Certified correlations of a spin-½ Heisenberg strip with five sites, one triangle, one pentagon and one pendant spin per cell

Each cell n ∈ ℤ has spins aₙ, bₙ, cₙ, dₙ and fₙ of length ½ (ħ = 1), and

H = Σₙ [aₙ·bₙ + 1.5 (aₙ·cₙ + bₙ·cₙ + cₙ·aₙ₊₁) + bₙ·fₙ + fₙ·bₙ₊₁ + cₙ·dₙ].

Bound the mean of O = cₙ·aₙ₊₁, averaged over n, in every ground state, and then other correlations.

Bounds are rounded outwards (lower ones down, upper ones up). Widths come from the printed bounds.

The spectrum of O runs from −0.75 to 0.25. A matrix-product state of bond dimension χ = 48 has energy at most U = −2.5955 per cell. A ground state of H is a trial state for H + tΣₙO, so if that operator's energy is at least L(t), then t⟨O⟩ ≥ L(t) − U.

For t = 2, that operator is the sum of the translates of

K = a₂·b₂ + 1.5 a₂·c₂ + 1.5 b₂·c₂ + b₂·f₂ + f₁·b₂ + 0.25 c₁·d₁ + 0.75 c₂·d₂ + 0.75 c₁·a₂ + 2.75 c₂·a₃.

The lowest sectors of K begin at −4.01102 for total spin ½, −3.992 for 3/2 and −3.296 for 5/2. So ⟨O⟩ ≥ (−4.012 + 2.5955)/2 ≥ −0.709.

For t = −1, take

K = a₂·b₂ + 1.5 a₂·c₂ + 1.5 b₂·c₂ + b₂·f₂ + f₁·b₂ + c₂·d₂ + 0.5 c₂·a₃.

The sectors of K begin at −2.441 for total spin ½, −2.427 for 3/2, −1.294 for 5/2 and 1.875 for 7/2. So ⟨O⟩ ≤ (−2.441 + 2.5955)/(−1) ≤ −0.154.

Averaged over translations, any state's density matrix on the consecutive sites b₁, c₁, d₁, f₁, a₂, b₂, c₂, d₂, f₂, a₃, b₃ (written b₁…b₃) has equal marginals on its first and last six spins. Minimizing the energy over all such matrices, at round values of t picked with hindsight from the optimization below, gives:

t | L(t) | ⟨O⟩
−2 | −2.376 | ≤ −0.109
−1 | −2.360 | ≤ −0.235
−0.5 | −2.489 | ≤ −0.213
0.5 | −2.927 | ≥ −0.663
1 | −3.213 | ≥ −0.618
2 | −3.853 | ≥ −0.629

With t optimized for each side, and shown rounded, the interval closes as follows. Each row rests on separate certificates, which are not printed. Widths are fractions of the operator's spectral range.

best cluster tried of each length, by L(0) | L(0) | best t (lower, upper) | ⟨O⟩ | width | time
f₁…a₃ | −2.787 | 2.57, −1.167 | −0.696 to −0.169 | 53% | 0.08 s
d₁…a₃ | −2.776 | 2.57, −1.1 | −0.696 to −0.175 | 52% | 0.1 s
c₁…a₃ | −2.760 | 2.16, −1.098 | −0.675 to −0.177 | 50% | 0.2 s
d₁…c₃ | −2.734 | 1.69, −1.013 | −0.654 to −0.182 | 47% | 0.7 s
b₁…b₃ | −2.680 | 1.15, −0.809 | −0.617 to −0.241 | 38% | 2 s

Without any U, b₁…b₃ allows −0.75 to 0.25; with U = −1.62499 (χ = 1), −0.75 to 0.25; with U = −2.234 (χ = 2), −0.742 to 0.047; with U = −2.552 (χ = 4), −0.649 to −0.192; with U = −2.583 (χ = 8), −0.627 to −0.226.

The same method bounds other means. The last two columns, from the density matrix that gives L(0) and from the trial state, are uncertified.

operator | spectral range | proved on b₁…b₃ | width | at L(0) | trial state
aₙ·bₙ | 1 | −0.300 to 0.216 | 52% | 0.037 | 0.086
aₙ·cₙ | 1 | −0.577 to −0.147 | 43% | −0.380 | −0.337
bₙ·cₙ | 1 | −0.392 to 0.085 | 48% | −0.173 | −0.241
bₙ·fₙ | 1 | −0.694 to −0.124 | 57% | −0.428 | −0.414
fₙ·bₙ₊₁ | 1 | −0.694 to −0.117 | 58% | −0.466 | −0.422
cₙ·dₙ | 1 | −0.542 to −0.100 | 44% | −0.330 | −0.356
cₙ·aₙ₊₁ | 1 | −0.617 to −0.241 | 38% | −0.441 | −0.415
dₙ·fₙ | 1 | −0.367 to 0.173 | 54% | −0.083 | −0.157
fₙ·aₙ₊₁ | 1 | −0.314 to 0.146 | 46% | −0.062 | −0.113

The signs of ⟨aₙ·bₙ⟩, ⟨bₙ·cₙ⟩, ⟨dₙ·fₙ⟩ and ⟨fₙ·aₙ₊₁⟩ stay open.